Particular solutions in a convex hexagon

The vertices are A(0, 0), B(2, 0), C(4, 2), D(5, 4), E(1, 4) and F(0, 3), anticlockwise. Enclose the lowest eigenvalues of the continuum −∇² with hard walls.

Bounds are rounded outwards (lower ones down, upper ones up), and the relative error ε is rounded up.

In polar coordinates about a corner, with θ = 0 on the next side and continuous across the polygon, write [ν] = J_ν(1.2r) sin νθ. If ν is a multiple of 180°/angle, this vanishes on both adjacent sides. The sum u of the terms below solves −∇²u = 1.2²u exactly, and is fitted to be small on the walls. Every fit starts from an accurate finite-element estimate of the level.

corner | angle | terms | r, θ at (2, 2.5) | value there
A | 90° | 2.82[2] + 2.63[4] | 3.202, 51.3° | 0.812
B | 135° | 1.38[4/3] + 0.32[8/3] + 0.87[4] | 2.500, 45.0° | 0.640
C | 161.57° | −0.6[1.114] + 3.02[2.228] − 3.15[3.342] + 0.35[4.456] | 2.062, 102.5° | −1.009
D | 63.43° | −1.65[2.838] | 3.354, 26.6° | −0.705
E | 135° | 2[4/3] + 0.14[8/3] + 2.74[4] | 1.803, 78.7° | 0.941
F | 135° | 1.28[4/3] + 1.6[8/3] + 2.93[4] | 2.062, 76.0° | 0.322

side | u at its midpoint, corner by corner | proved bound on its size along the side
AB | −1.2921 + 0.2187 − 0.2697 + 1.3458 = 0.0027 | 0.011
BC | 1.325 − 0.246 − 0.703 − 0.371 = 0.005 | 0.022
CD | −0.282 + 0.117 + 0.753 − 0.589 = −0.001 | 0.044
DE | −1.163 + 0.176 + 0.839 + 0.162 = 0.014 | 0.024
EF | −0.2112 − 0.4600 + 0.7938 − 0.1149 = 0.0077 | 0.012
FA | 0.4089 − 1.5469 + 0.2366 + 0.8952 = −0.0062 | 0.012

On the disc of radius 1.5 about (2, 2.5), the angular mean of u is 1.001 J₀(1.2r), whose square integrates to 1.001²π×1.5²(J₀² + J₁²), with J₀ = 0.340 and J₁ = 0.582 at the rim. So ‖u‖ ≥ 1.79. Then ε = (wall maximum)√area/‖u‖ ≤ 0.044√14.5/1.79 ≤ 0.094, and Moler–Payne puts a level between 1.2²/(1 ± ε), in [1.31, 1.59]. It is λ₁, since finite elements prove λ₂ ≥ 2.99. Longer sums, with the wavenumber refitted, give:

terms | relative error ε | lower | upper | time
24 | 0.0013 | 1.4413 | 1.4451 | 0.3 s
32 | 3.7×10⁻⁵ | 1.44314 | 1.44325 | 0.3 s
40 | 4.3×10⁻⁶ | 1.443187 | 1.443201 | 0.4 s
48 | 4.8×10⁻⁷ | 1.4431931 | 1.4431946 | 0.5 s

With one corner left out and all 40 terms placed at the others, ε is 0.017 without E (ν = 4/3), 0.016 without F (ν = 4/3), 0.015 without B (ν = 4/3), 0.015 without C (ν = 1.114), 3.7×10⁻⁵ without D (ν = 2.838) and 1.8×10⁻⁵ without A (ν = 2).

Higher levels are enclosed in the same way, and numbered by finite-element bounds on their neighbours.

level | the one before ≤ | the next ≥ | ε, 48 terms | enclosure
2 | 1.45 | 3.98 | 5.0×10⁻⁷ | 3.0143033 to 3.0143064
3 | 3.02 | 5.16 | 1.4×10⁻⁶ | 4.026181 to 4.026193
4 | 4.03 | 6.37 | 1.7×10⁻⁶ | 5.225853 to 5.225872